Which excitation classes a density-matrix bound needs: BCl, (10e, 8o)

The bond length is set to 1.72 Å. H is the Coulomb Hamiltonian of 10 electrons in the 8 natural orbitals of a ¹A₁ CASSCF/cc-pVDZ solution, with 6 inner orbitals (4 a₁, 1 b₁, 1 b₂) kept full. This finite model is defined by its integrals in double precision, and its lower bounds say nothing about the continuum.

Orbitals (C2v labels; main atomic weights):
1 (a₁): Cl 3sσ
2 (b₁), 3 (b₂): Cl 3pπ
4 (a₁): σ; Cl 3p 75%, B 2p 15%
5 (a₁): σ on B; B 2s 76%, B 2p 22%
6 (b₁), 7 (b₂): B 2pπ
8 (a₁): σ*; B 2p 39%, Cl 3p 21%, non-valence 22%

The determinant Φ with occupations |22222000⟩ lies at −484.1351 hartree. E is H's lowest singlet eigenvalue, in millihartree (mEh) from there, and −E will be called the correlation energy. If operators are sorted by whether each index is filled or empty in Φ, which classes tighten the lower bound?

Energy bounds are rounded outwards (lower ones down, upper ones up). The gaps and percentages that follow come from the printed numbers.

⟨H⟩ is linear in the one- and two-electron density matrices (the moments), so its minimum under conditions that every state obeys is a lower bound, here certified in interval arithmetic. The minimizing moments are called the optimum. With annihilators a, occupations n = a†a and their total N, ⟨B†B⟩ ≥ 0 for any linear combination B of monomials aa (D), a†a† (Q) or a†a (G). For aaa (T1) or a†aa (T2), the three-electron terms cancel in ⟨B†B + BB†⟩ ≥ 0. The moments are spin-invariant, and obey the sum rules ⟨X(N − 10)⟩ = ⟨XS_z⟩ = 0 for X = 1 or a†a.

Full CI (328 ¹A₁ functions) gives a state Ψ with the leading weights |22222000⟩ 0.922, |22220200⟩ 0.028, |22220020⟩ 0.028, |22202002⟩ 0.0042, |21212101⟩ 0.0039, |22112011⟩ 0.0039 and occupations 1.999, 1.990, 1.990, 1.981, 1.882, 0.068, 0.068, 0.022. Ψ proves E ≤ −62.1924 and is numerically exact, so a lower bound's gap to that is its own slack. DQG gives E ≥ −67.23 in 0.2 s, a gap of 5.0376 mEh, or 8.1% of the correlation energy.

Write o for an annihilator on the filled orbitals 1, 2, 3, 4 and 5, and v for one on the empty 6, 7 and 8. The column Φ has ⟨B†B⟩, or ⟨B†B + BB†⟩, in Φ for a monomial B on distinct spin orbitals. Moments are uncertified. Barring one class of monomials from the B of DQG gives:
class | monomials | Φ | E ≥ without it | factor on the gap
oo (D) | C(10,2) = 45 | 1 | −69.42 | ×1.43
ov (D) | 10×6 = 60 | 0 | −67.29 | ×1.01
vv (D) | C(6,2) = 15 | 0 | −69.44 | ×1.44
o†o† (Q) | C(10,2) = 45 | 0 | −81.25 | ×3.78
o†v† (Q) | 10×6 = 60 | 0 | −71.51 | ×1.85
v†v† (Q) | C(6,2) = 15 | 1 | −76.36 | ×2.81
o†o (G) | 10×10 = 100 | 0 | −102.8 | ×8.06
o†v (G) | 10×6 = 60 | 0 | −188.3 | ×25.0
v†o (G) | 6×10 = 60 | 1 | −154.6 | ×18.3
v†v (G) | 6×6 = 36 | 0 | −88.0 | ×5.12

Without vv, the optimum violates D, for example on orbitals 5 [σ on B] and 6, 7 [B 2pπ]. Take B₁ = a₅↓a₅↑, B₂ = a₆↓a₆↑ and B₃ = a₇↓a₇↑.
rounded mean of | Ψ | optimum
B₁†B₁ = n₅↑n₅↓ | 0.940 | 0.926
B₂†B₂ = n₆↑n₆↓ | 0.030 | 0.021
B₃†B₃ = n₇↑n₇↓ | 0.030 | 0.021
B₁†B₂ = a†₅↑a†₅↓a₆↓a₆↑ | −0.163 | −0.179
B₁†B₃ = a†₅↑a†₅↓a₇↓a₇↑ | −0.163 | −0.179
B₂†B₃ = a†₆↑a†₆↓a₇↓a₇↑ | 0.029 | −0.018
For B = B₁ + 2B₂ + 2B₃, the last column gives ⟨B†B⟩ = 0.926 + 4×0.021 + 4×0.021 − 4×0.179 − 4×0.179 − 8×0.018 = −0.482, against 0.108 in Ψ.

Without o†o†, the optimum violates Q, for example on orbitals 2, 3 [Cl 3pπ]. Take B₁ = a†₃↑a†₃↓ and B₂ = a†₂↑a†₂↓.
rounded mean of | Ψ | optimum
B₁†B₁ = (1−n₃↑)(1−n₃↓) = 1 − n₃↑ − n₃↓ + n₃↑n₃↓ | 0.001 | −0.005
B₂†B₂ = (1−n₂↑)(1−n₂↓) = 1 − n₂↑ − n₂↓ + n₂↑n₂↓ | 0.001 | −0.005
B₁†B₂ = a₃↓a₃↑a†₂↑a†₂↓ = a†₂↑a†₂↓a₃↓a₃↑ | 0.000 | −0.013
The last column's −0.005 for B₁ is already impossible, and the cross term makes it worse. For B = B₁ + B₂, ⟨B†B⟩ = −0.005 − 0.005 − 2×0.013 = −0.036, against 0.002 in Ψ.

Without o†v, the optimum violates G, for example on orbitals 2 [Cl 3pπ], 4 [σ], 6 [B 2pπ] and 8 [σ*]. Take B₁ = a†₆↑a₂↑, B₂ = a†₄↑a₈↑ and B₃ = a†₄↓a₈↓.
rounded mean of | Ψ | optimum
B₁†B₁ = n₂↑(1−n₆↑) = n₂↑ − n₂↑n₆↑ | 0.966 | 0.896
B₂†B₂ = (1−n₄↑)n₈↑ = n₈↑ − n₄↑n₈↑ | 0.009 | 0.036
B₃†B₃ = (1−n₄↓)n₈↓ = n₈↓ − n₄↓n₈↓ | 0.009 | 0.036
B₁†B₂ = a†₂↑a₆↑a†₄↑a₈↑ = a†₂↑a†₄↑a₈↑a₆↑ | −0.030 | −0.157
B₁†B₃ = a†₂↑a₆↑a†₄↓a₈↓ = a†₂↑a†₄↓a₈↓a₆↑ | −0.032 | −0.156
B₂†B₃ = a†₈↑a₄↑a†₄↓a₈↓ = −a†₄↓a†₈↑a₈↓a₄↑ | 0.004 | 0.000
For B = B₁ + 3B₂ + 3B₃, the last column gives ⟨B†B⟩ = 0.896 + 9×0.036 + 9×0.036 − 6×0.157 − 6×0.156 + 18×0.000 = −0.334, against 0.828 in Ψ.

Now add one three-index class to DQG. An eigenvalue is the least value of a condition's mean square over B with coefficients of norm 1, here at the DQG optimum (– if above −10⁻⁵).
class | monomials | Φ | eigenvalue | E ≥ | gap closed
ooo (T1) | C(10,3) = 120 | 1 | – | −67.23 | 0%
oov (T1) | C(10,2)×6 = 270 | 0 | −0.0018 | −66.81 | 8.3%
ovv (T1) | 10×C(6,2) = 150 | 0 | −0.0035 | −66.43 | 16%
vvv (T1) | C(6,3) = 20 | 1 | – | −67.23 | 0%
o†oo (T2) | 10×C(10,2) = 450 | 0 | −0.00069 | −67.10 | 2.6%
o†ov (T2) | 10×10×6 = 600 | 0 | −0.0018 | −66.88 | 6.9%
o†vv (T2) | 10×C(6,2) = 150 | 1 | – | −67.23 | 0%
v†oo (T2) | 6×C(10,2) = 270 | 1 | – | −67.23 | 0%
v†ov (T2) | 6×10×6 = 360 | 0 | −0.0014 | −66.18 | 21%
v†vv (T2) | 6×C(6,2) = 90 | 0 | – | −67.23 | 0%

Within v†ov, the DQG optimum violates T2, for example on orbitals 4 [σ], 5 [σ on B] and 8 [σ*]. Take B₁ = a†₈↓a₈↑a₅↑ and B₂ = a†₈↓a₈↑a₄↑ (braces are anticommutators).
rounded mean of | Ψ | DQG
{B₁†, B₁} = n₅↑n₈↑(1−n₈↓) + (1−n₅↑)(1−n₈↑)n₈↓ = n₈↓ + n₅↑n₈↑ − n₅↑n₈↓ − n₈↑n₈↓ | 0.0043 | 0.0027
{B₂†, B₂} = n₄↑n₈↑(1−n₈↓) + (1−n₄↑)(1−n₈↑)n₈↓ | 0.0011 | 0.0006
{B₁†, B₂} = [n₈↑(1−n₈↓) − (1−n₈↑)n₈↓]a†₅↑a₄↑ = (n₈↑ − n₈↓)a†₅↑a₄↑ | 0.0019 | 0.0027
In the last column the cross term's size exceeds the Cauchy–Schwarz limit √(0.0027×0.0006) = 0.0013. For B = B₁ − B₂, ⟨B†B + BB†⟩ = 0.0027 + 0.0006 − 2×0.0027 = −0.0021, against 0.0016 in Ψ. Alone, this 2×2 block gives E ≥ −66.99, closing 4.8% of the gap.

Two classes in the same B also bring their cross terms. The best six of the 21 pairs within T1 or T2:
pair | their separate shares | E ≥ | gap closed
ooo with ovv | 0% and 16% | −65.40 | 36%
o†ov with v†oo | 6.9% and 0% | −65.46 | 35%
o†oo with v†ov | 2.6% and 21% | −65.52 | 34%
o†ov with v†ov | 6.9% and 21% | −65.53 | 34%
o†ov with v†vv | 6.9% and 0% | −65.62 | 32%
o†oo with o†vv | 2.6% and 0% | −65.79 | 29%

Across ooo and ovv, the DQG optimum violates T1, for example on orbitals 2 [Cl 3pπ], 5 [σ on B] and 6 [B 2pπ]. Take B₁ = a₅↓a₅↑a₂↑ and B₂ = a₆↓a₆↑a₂↑.
rounded mean of | Ψ | DQG
{B₁†, B₁} = n₂↑n₅↑n₅↓ + (1−n₂↑)(1−n₅↑)(1−n₅↓) = 1 − n₂↑ − n₅↑ − n₅↓ + n₂↑n₅↑ + n₂↑n₅↓ + n₅↑n₅↓ | 0.9357 | 0.9304
{B₂†, B₂} = n₂↑n₆↑n₆↓ + (1−n₂↑)(1−n₆↑)(1−n₆↓) | 0.0292 | 0.0338
{B₁†, B₂} = [n₂↑ + (1−n₂↑)]a†₅↑a†₅↓a₆↓a₆↑ = a†₅↑a†₅↓a₆↓a₆↑ | −0.1633 | −0.1787
In the last column the cross term's size exceeds the Cauchy–Schwarz limit √(0.9304×0.0338) = 0.1773. For B = B₁ + 5B₂, ⟨B†B + BB†⟩ = 0.9304 + 25×0.0338 − 10×0.1787 = −0.0116, against 0.0327 in Ψ. Alone, this 2×2 block gains next to nothing.

Across o†ov and v†oo, the DQG optimum violates T2, for example on orbitals 2 [Cl 3pπ], 5 [σ on B] and 6 [B 2pπ]. Take B₁ = a†₆↓a₅↑a₂↑ and B₂ = a†₅↓a₆↑a₂↑.
rounded mean of | Ψ | DQG
{B₁†, B₁} = n₂↑n₅↑(1−n₆↓) + (1−n₂↑)(1−n₅↑)n₆↓ = n₆↓ + n₂↑n₅↑ − n₂↑n₆↓ − n₅↑n₆↓ | 0.9329 | 0.9286
{B₂†, B₂} = n₂↑(1−n₅↓)n₆↑ + (1−n₂↑)n₅↓(1−n₆↑) | 0.0290 | 0.0327
{B₁†, B₂} = −[n₂↑ + (1−n₂↑)]a†₅↑a†₅↓a₆↓a₆↑ = −a†₅↑a†₅↓a₆↓a₆↑ | 0.1633 | 0.1787
In the last column the cross term's size exceeds the Cauchy–Schwarz limit √(0.9286×0.0327) = 0.1743. For B = B₁ − 5B₂, ⟨B†B + BB†⟩ = 0.9286 + 25×0.0327 − 10×0.1787 = −0.0409, against 0.0249 in Ψ. Alone, this 2×2 block gives E ≥ −67.20, closing 0.6% of the gap.

From the best pair, classes are added according to the eigenvalue that they expose at the last optimum.
added | eigenvalue | spin-adapted operators | E ≥ | gap over −E | DQG gap closed | seconds
ooo, ovv | −0.0039 | 110 | −65.40 | 5.2% | 36% | 0.2
oov | −0.0020 | 215 | −64.83 | 4.2% | 48% | 0.4
vvv | −0.0015 | 224 | −64.62 | 3.9% | 52% | 0.4
o†ov | −0.00072 | 449 | −64.55 | 3.8% | 53% | 0.5
v†oo | −0.00086 | 554 | −64.188 | 3.2% | 60% | 0.7
o†oo | −0.0011 | 729 | −63.765 | 2.5% | 69% | 1.5
o†vv | −0.00086 | 789 | −63.578 | 2.2% | 72% | 1.8
v†ov | −0.00092 | 924 | −62.628 | 0.70% | 91% | 2.6
v†vv | −0.00034 | 960 | −62.3704 | 0.29% | 96% | 2.5

With 11% of the operators, ooo and ovv bring 38% of what all of T1 and T2 bring.